Spectral gap of a quantum graph with nine vertices and 14 wires

The wires are AC, AD, DF, EH of length 1; BE of length 2; AB, BC, GH of length 3; BG, CF, CH, DI, EF, EG of length 4. The Hamiltonian is −d²/dx², with ψ continuous and outgoing slopes that add up to zero at each vertex, so λ₁ = 0. Bound the gap λ₂. Then enclose the next levels.

Bounds are rounded outwards (lower ones down, upper ones up). Percentages and ratios come from the printed bounds.

Cutting DI disconnects the graph, so rearrangement compares it only with an interval of the same length 39 (Nicaise): λ₂ ≥ π²/1521 ≥ 0.00648.

From above, take ψ linear on each wire, with A = 3, B = −2, C = 1, D = 5, E = −3, F = 4, G = −6, H = −4, I = 12.

wire | ℓ | ∫ψ′² | ∫ψ | ∫ψ²
AB | 3 | 25/3 | 3/2 | 7
AC | 1 | 4 | 2 | 13/3
AD | 1 | 4 | 4 | 49/3
BC | 3 | 3 | −3/2 | 3
BE | 2 | 1/2 | −5 | 38/3
BG | 4 | 4 | −16 | 208/3
CF | 4 | 9/4 | 10 | 28
CH | 4 | 25/4 | −6 | 52/3
DF | 1 | 1 | 9/2 | 61/3
DI | 4 | 49/4 | 34 | 916/3
EF | 4 | 49/4 | 2 | 52/3
EG | 4 | 9/4 | −18 | 84
EH | 1 | 1 | −7/2 | 37/3
GH | 3 | 4/3 | −15 | 76
all | 39 | 749/12 | −7 | 2020/3

With its mean removed, λ₂ ≤ (749/12)/(2020/3 − (−7)²/39) = 9737/104844 ≤ 0.09288.

On all such functions, ∫ψ′² − 0.09∫ψ² has the diagonal (2.183, 1.057, 1.473, 2.07, 1.67, 1.23, 0.5033, 1.343, 0.13) and the off-diagonals −1.015 for ℓ = 1, −0.53 for ℓ = 2, −0.3783 for ℓ = 3 and −0.31 for ℓ = 4. Of its pivots 2.18, 0.991, 0.692, 1.10, 1.16, −0.984, 0.573, 1.58, 0.0048, one is negative, so these functions' gap exceeds 0.09. The rest of a general ψ vanishes at the vertices, adds its energy without a cross term, and costs at least π²/16. By Cauchy–Schwarz, 1/λ₂ ≤ 1/0.09 + 16/π², so λ₂ ≥ 0.07854. Dividing the wires into equal elements, the same two arguments give:

length | nodes | lower | upper | width/upper | time
1 | 34 | 0.08267 | 0.08338 | 0.85% | 2 ms
1/2 | 73 | 0.08276 | 0.08295 | 0.23% | 3 ms
1/4 | 151 | 0.082792 | 0.082837 | 0.054% | 10 ms
1/8 | 307 | 0.082798 | 0.082810 | 0.014% | 60 ms

On a wire of length ℓ, a solution of energy k² is fixed by its end values, which allows an exact count. The number of levels below k² is Σ⌊kℓ/π⌋ plus the number of negative Gaussian pivots of the vertex matrix with diagonal Σ cot kℓ and off-diagonals −1/sin kℓ.

Here every kℓ is below π, so only the pivots count.

k | pivots, A to I | count
0.28775 | 7.61, 3.47, 2.43, 3.87, 4.07, −3.27, 2.01, 5.63, 9.1×10⁻⁶ | 1
0.28776 | 7.61, 3.47, 2.43, 3.87, 4.07, −3.27, 2.01, 5.63, −9.5×10⁻⁵ | 2

The count alone gives 0.0828000 ≤ λ₂ ≤ 0.0828059, and its lower bound is 13 times the first one.

The same count encloses the next levels, here beside Friedlander's lower bound (nπ/78)² and the levels ((n − 1)π/39)² of an interval, which are no bound in general.

n | Friedlander | interval | lower | upper
3 | 0.0146 | 0.0260 | 0.1730 | 0.1731
4 | 0.0259 | 0.0584 | 0.2634 | 0.2635
5 | 0.0405 | 0.104 | 0.3257 | 0.3258
6 | 0.0584 | 0.162 | 0.3981 | 0.3982
7 | 0.0794 | 0.234 | 0.5675 | 0.5676
8 | 0.103 | 0.318 | 0.6528 | 0.6529
9 | 0.131 | 0.415 | 0.7765 | 0.7766
10 | 0.162 | 0.526 | 0.8754 | 0.8756
11 | 0.196 | 0.649 | 1.013 | 1.014
12 | 0.233 | 0.785 | 1.148 | 1.149